Casimir inequalities for the spin-(1, 3/2) Heisenberg ladder with unequal diagonals

Each cell n ∈ ℤ has spins aₙ and bₙ of lengths 1 and 3/2 (ħ = 1), and

H = Σₙ [4 (aₙ·aₙ₊₁ + bₙ·bₙ₊₁) + 6 aₙ·bₙ + 3 aₙ·bₙ₊₁ + 2 bₙ·aₙ₊₁].

Bound the ground-state energy per cell, e, in exact rationals by adding angular momenta.

Bounds and percentage ranges are rounded outwards (lower ends down, upper ends up), but a fraction's decimal after ≈ is rounded to the nearest. The gap and percentages come from the printed bounds.

Averaged over n, let x = ⟨aₙ·aₙ₊₁⟩, y = ⟨bₙ·bₙ₊₁⟩, z = ⟨aₙ·bₙ⟩, u = ⟨aₙ·bₙ₊₁⟩ and v = ⟨bₙ·aₙ₊₁⟩, so that e = 4x + 4y + 6z + 3u + 2v. A block here is two groups of spins, with one coupling inside each and one between them. The pairs in a group of total length A add up to [A(A + 1) − Σs(s + 1)]/2, and groups of lengths A ≥ B have a scalar product in [−B(A + 1), AB]. A block's lowest level is a linear inequality on the means, and a linear program combines these.

Single bonds give x ≥ −2, y ≥ −15/4, z ≥ −5/2, u ≥ −5/2 and v ≥ −5/2, so e ≥ −8 − 15 − 15 − 15/2 − 5 = −101/2 = −50.5.

Blocks of three spins:
- With a₁ + a₂ of length 0, 1 or 2, 2 b₂·(a₁ + a₂) + 5 a₁·a₂ is at least 0 − 10 = −10, −5 − 5 = −10 or −9 + 5 = −4, so 5x + 2z + 2u ≥ −10 (the last optimum had −20).
- With a₁ + a₂ of length 0, 1 or 2, 2 b₁·(a₁ + a₂) + 5 a₁·a₂ is at least 0 − 10 = −10, −5 − 5 = −10 or −9 + 5 = −4, so 5x + 2z + 2v ≥ −10 (was −20).
- (a₁ + b₁ + b₂)² ≥ 0 puts its three pairs' sum at or above (0 − 2 − 2×15/4)/2, so y + z + u ≥ −19/4 (was −35/4).
- With a₂ + b₂ of length ½, 3/2 or 5/2, 3 b₁·(a₂ + b₂) + 5 a₂·b₂ is at least −15/4 − 25/2 = −65/4, −45/4 − 5 = −65/4 or −63/4 + 15/2 = −33/4, so 3y + 5z + 3v ≥ −65/4 (was −125/4).
- With b₁ + a₂ of length ½, 3/2 or 5/2, 5 b₂·(b₁ + a₂) + 3 b₁·a₂ is at least −25/4 − 15/2 = −55/4, −75/4 − 3 = −87/4 or −105/4 + 9/2 = −87/4, so 5y + 5z + 3v ≥ −87/4 (was −155/4).
Then e = (11/20)(5x + 2z + 2u) + (1/4)(5x + 2z + 2v) + (19/10)(y + z + u) + (1/5)(3y + 5z + 3v) + (3/10)(5y + 5z + 3v) ≥ −11/2 − 5/2 − 361/40 − 13/4 − 261/40 = −134/5 = −26.8. An optimal point is x = −6/5, y = −11/4, z = −1, u = −1, v = −1.

Blocks of up to four spins:
- a₂·(a₁ + a₃) ≥ −1×(2 + 1), so x ≥ −3/2.
- With b₁ + a₂ + b₂ of length 0, 1, 2, 3 or 4, 2 a₁·(b₁ + a₂ + b₂) + b₁·a₂ + b₁·b₂ + a₂·b₂ is at least −19/4, −31/4, −31/4, −27/4 or −19/4, so 2x + y + 3z + 2u + v ≥ −31/4 (was −223/20).
- With a₁ + b₁ + b₂ of length 0, 1, 2, 3 or 4, 2 a₂·(a₁ + b₁ + b₂) + a₁·b₁ + a₁·b₂ + b₁·b₂ is at least −19/4, −31/4, −31/4, −27/4 or −19/4, so 2x + y + 3z + u + 2v ≥ −31/4 (was −223/20).
- b₂·(b₁ + b₃) ≥ −3/2×(3 + 1), so y ≥ −3.
- b₂·(b₁ + a₂ + b₃) ≥ −3/2×(4 + 1), so 2y + z ≥ −15/2.
Then e = (2/3)x + (4/3)(2x + y + 3z + 2u + v) + (1/3)(2x + y + 3z + u + 2v) + (1/3)y + (2y + z) ≥ −1 − 31/3 − 31/12 − 1 − 15/2 = −269/12 ≈ −22.4167. An optimal point is x = −3/2, y = −3, z = −3/2, u = 11/12, v = 11/12. Such blocks of five or six gain nothing in x, y, z, u and v alone.

Bring in the uncoupled p = ⟨bₙ·bₙ₊₂⟩, which must cancel in the end:
- a₂·(a₁ + b₂ + a₃) ≥ −1×(7/2 + 1), so 2x + z ≥ −9/2.
- With b₁ + a₂ + b₃ of length 0, 1, 2, 3 or 4, 8 b₂·(b₁ + a₂ + b₃) + 3 (b₁·a₂ + b₁·b₃ + a₂·b₃) is at least −57/4, −125/4, −165/4, −177/4 or −177/4, so 16y + 8z + 3u + 3v + 3p ≥ −177/4.
- b₁·b₃ ≤ 3/2×3/2, so p ≤ 9/4.
Then e = (7/6)(2x + y + 3z + 2u + v) + (1/6)(2x + y + 3z + u + 2v) + (2/3)(2x + z) + (1/6)(16y + 8z + 3u + 3v + 3p) − (1/2)p ≥ −217/24 − 31/24 − 3 − 59/8 − 9/8 = −131/6 ≈ −21.8333. An optimal point is x = −3/2, y = −11/4, z = −3/2, u = 5/6, v = 5/6, p = 9/4.

Bring in the uncoupled q = ⟨aₙ·bₙ₊₂⟩, which must cancel in the end:
- With a₁ + b₁ + a₂ + b₃ of length 0, 1, 2, 3, 4 or 5, 2 b₂·(a₁ + b₁ + a₂ + b₃) + a₁·b₁ + a₁·a₂ + a₁·b₃ + b₁·a₂ + b₁·b₃ + a₂·b₃ is at least −23/4, −39/4, −47/4, −47/4, −43/4 or −35/4, so x + 4y + 3z + 3u + v + p + q ≥ −47/4.
- With a₁ + b₂ of length ½, 3/2 or 5/2, 5 a₂·(a₁ + b₂) + 2 a₁·b₂ is at least −5 − 5 = −10, −25/2 − 2 = −29/2 or −35/2 + 3 = −29/2, so 5x + 5z + 2u ≥ −29/2.
- With a₁ + b₁ + a₂ of length ½, 3/2, 5/2 or 7/2, −b₃·(a₁ + b₁ + a₂) + a₁·b₁ + a₁·a₂ + b₁·a₂ is at least −3/4 − 7/2 = −17/4, −9/4 − 2 = −17/4, −15/4 + 1/2 = −13/4 or −21/4 + 4 = −5/4, so x + z − u + v − p − q ≥ −17/4.
- With a₁ + b₁ of length ½, 3/2 or 5/2, −b₃·(a₁ + b₁) + a₁·b₁ is at least −3/4 − 5/2 = −13/4, −9/4 − 1 = −13/4 or −15/4 + 3/2 = −9/4, so z − p − q ≥ −13/4.
Then e = (1/4)(2x + y + 3z + 2u + v) + (15/16)(x + 4y + 3z + 3u + v + p + q) + (1/4)(2x + z) + (1/4)(5x + 5z + 2u) + (13/16)(x + z − u + v − p − q) + (1/8)(z − p − q) ≥ −31/16 − 705/64 − 9/8 − 29/8 − 221/64 − 13/32 = −345/16 = −21.5625. An optimal point is x = −9/8, y = −39/16, z = −9/4, u = 19/16, v = 21/16, p = 43/24, q = −19/24.

All two-group blocks of up to six among seven consecutive spins (ordered a₁, b₁, a₂, …), with 12 unknowns, give e ≥ −43/2 = −21.5 from 9 inequalities, a separate certificate that is not printed. The uncoupled p and q were picked with hindsight, by trying subsets of the means in this program's certificate.

From above, take products of blocks in which two groups at full length are coupled to their least total spin. The projection theorem gives the moments, and a bond between blocks has their product. Periods of 1, 2, 3 and 4 cells were searched.
- Single spins, repeated every two cells: point a₁, b₂ up and b₁, a₂ down. Then x = −1, y = −9/4, z = −3/2, u = 3/2 and v = 3/2, so e ≤ −29/2 = −14.5.
- Pairs, repeated every two cells: couple b₁ with a₁ to total spin ½, pointing up, so that ⟨a₁·b₁⟩ = −5/2, ⟨bᶻ₁⟩ = 5/6 and ⟨aᶻ₁⟩ = −1/3; likewise b₂ with a₂, pointing down. Then x = −1/9, y = −25/36, z = −5/2, u = 5/18 and v = 5/18, so e ≤ −101/6 ≈ −16.8333.
- Up to four spins, repeated every two cells: couple a₁ + b₂ (spin 5/2) with b₁ + a₂ (spin 5/2) to a singlet, so that, for example, ⟨a₁·a₂⟩ = −7/5, ⟨b₁·b₂⟩ = −63/20 and ⟨a₁·b₁⟩ = −21/10. Then x = (−7/5 + 0)/2 = −7/10, y = (−63/20 + 0)/2 = −63/40, z = −21/10, u = (3/2 + 0)/2 = 3/4 and v = (3/2 + 0)/2 = 3/4, so e ≤ −359/20 = −17.95.

Numerically, locally translation-invariant density matrices on 7 spins certify e ≥ −20.453 (2 s for the best cluster tried), and a matrix-product state of bond dimension 32 certifies e ≤ −19.971 (2 s). The gap between the rational bounds −43/2 (from all two-group blocks) and −359/20 is 3.55, about 18% of |e| ≈ 19.971. By the numerical bounds, the rational lower bound's own error is 29 to 44% of that gap.

The matrix-product state has x = −0.998, y = −2.330, z = −2.145, u = 1.219, v = 1.277, p = 1.384 and q = −0.775 (uncertified). Its excess over −345/16, which includes its own error, is the sum of each inequality's slack times its multiplier:

inequality | slack | multiplier | product
2x + y + 3z + 2u + v ≥ −31/4 | 0.704 | 1/4 | 0.176
x + 4y + 3z + 3u + v + p + q ≥ −47/4 | 0.540 | 15/16 | 0.506
2x + z ≥ −9/2 | 0.359 | 1/4 | 0.090
5x + 5z + 2u ≥ −29/2 | 1.223 | 1/4 | 0.306
x + z − u + v − p − q ≥ −17/4 | 0.556 | 13/16 | 0.452
z − p − q ≥ −13/4 | 0.496 | 1/8 | 0.062

These products, from the rounded means, add up to 1.592.